Bounds on the spread of a 10σ hole in GaI

GaI has a bond of 2.62 Å, with z pointing from Ga to I. Ĥ is the Coulomb Hamiltonian of 10 electrons (46 more are frozen) in 8 orbitals: 10σ² 11σ² 6π⁴ 12σ² of Hartree–Fock (RHF) in def2-TZVP (whose core potential replaces a further 28 electrons, not counted in the labels), and the span of their 3 most occupied MP2 natural virtuals. Its rounded integrals define a finite-basis problem, not the continuum one. Energies are in eV, with totals counted from E(RHF) = −2219.981 Eh. The Fock levels are 10σ −23.48, 11σ −13.45, 6π −9.83, 12σ −8.94, 7π 5.74 and 13σ 7.23. Percentages are uncertified weights of vectors in excitations i → a of the RHF determinant (only the largest are listed).

ψ is the lowest of 328 ¹A₁ states (in C₂v). An electron is suddenly removed from 10σ. Bound the probability F(t) that the ion is left less than t above ψ, from k Lanczos steps on the normalized hole state. Their diagonal and off-diagonal elements a_k and b_k are fixed by its first 2k energy moments (ψ comes from an untimed, verified diagonalization). Bounds are rounded outwards. Widths are taken from the printed bounds; other table entries, intermediate steps and diagnostics use unrounded values.

The 10σ spin orbital has occupation 0.9995, and its hole spreads over 616 ²A₁ states with mean a₁ = 23.571, against Koopmans' 23.48. The variance, b₁² = 3.863², is 25% 11σ 6π → 7π, 23% 10σ 12σ → 13σ and 14% 10σ 6π → 7π. By Cantelli, F(20) ≤ 3.863²/(3.863² + 3.571²) ≈ 0.540 and F(32) ≥ 8.429²/(3.863² + 8.429²) ≈ 0.826.

With a₂ = 29.550 and b₂ = 8.813, the orthonormal polynomials at t = 26 are p₁ = 2.429/3.863 = 0.6288 and p₂ = (−3.550×0.6288 − 3.863)/8.813 = −0.6916. So a line at 26 can hold at most 1/(1 + 0.6288² + 0.6916²) ≈ 0.534. It does so when the Lanczos matrix is extended to 3×3 with the diagonal element 26 − 8.813×0.6288/(−0.6916) ≈ 34.0, which gives the rounded weights 0.4475 at 19.9, 0.5337 at 26 and 0.0188 at 41.2. By the Chebyshev–Markov–Stieltjes inequalities, its weight below t, without and with that line, encloses the true one: F(26) is in [0.447, 0.982]. No gap is needed.

The chain goes on with (a, b) = (36.8, 11.5), (44.9, 16.6), …, and 32 steps take 8 ms. The table bounds F(t), and its last row the most that any cell of a fine partition of the energy axis can hold:
t | k = 1 | k = 2 | k = 4 | k = 8 | k = 16 | k = 32
20 | [0, 0.540] | [0, 0.461] | [0, 0.449] | [0.003, 0.422] | [0.013, 0.396] | [0.015, 0.390]
22 | [0, 0.859] | [0, 0.853] | [0.090, 0.702] | [0.182, 0.595] | [0.292, 0.494] | [0.389, 0.400]
23 | [0, 0.979] | [0.039, 0.925] | [0.175, 0.807] | [0.258, 0.698] | [0.346, 0.555] | [0.391, 0.421]
24 | [0.012, 1] | [0.166, 0.954] | [0.260, 0.899] | [0.316, 0.832] | [0.376, 0.691] | [0.394, 0.593]
25 | [0.120, 1] | [0.317, 0.970] | [0.353, 0.955] | [0.384, 0.937] | [0.414, 0.909] | [0.509, 0.813]
26 | [0.283, 1] | [0.447, 0.982] | [0.470, 0.975] | [0.522, 0.963] | [0.619, 0.948] | [0.741, 0.927]
28 | [0.567, 1] | [0.628, 0.996] | [0.706, 0.986] | [0.788, 0.975] | [0.868, 0.960] | [0.908, 0.945]
32 | [0.826, 1] | [0.827, 1] | [0.898, 0.996] | [0.922, 0.990] | [0.939, 0.982] | [0.951, 0.974]
any one line | ≤ 1 | ≤ 0.90 | ≤ 0.65 | ≤ 0.56 | ≤ 0.51 | ≤ 0.38

Diagonalization (uncertified) finds the main lines 0.31 at 20.05 (39% 11σ 6π → 7π), 0.13 at 23.80 (37% 11σ 12σ → 13σ), 0.17 at 24.79 (29% 11σ 12σ → 13σ) and 0.20 at 25.70 (34% 11σ 12σ → 13σ). The widest interval left, at t = 20, is 0.05 eV from the line at 20.05. At k = 32, the moments prove that no state of the ion holds half of the 10σ hole, so the orbital picture fails for it.

For each hole, the same bounds on F at a window's two ends bound the weight in it:
hole | occupation | a₁ | b₁ | k | heaviest Ritz line | window | weight in it
10σ | 0.999 | 23.57 | 3.86 | 32 | 0.370 at 19.99 | 18 to 22 | [0.374, 0.386]
11σ | 0.991 | 13.66 | 3.31 | 32 | 0.887 at 12.76 | 11 to 15 | [0.886, 0.887]
6π | 0.992 | 10.10 | 2.81 | 32 | 0.962 at 9.59 | 8 to 12 | [0.961, 0.963]
12σ | 0.991 | 9.12 | 3.11 | 32 | 0.975 at 8.65 | 7 to 11 | [0.974, 0.975]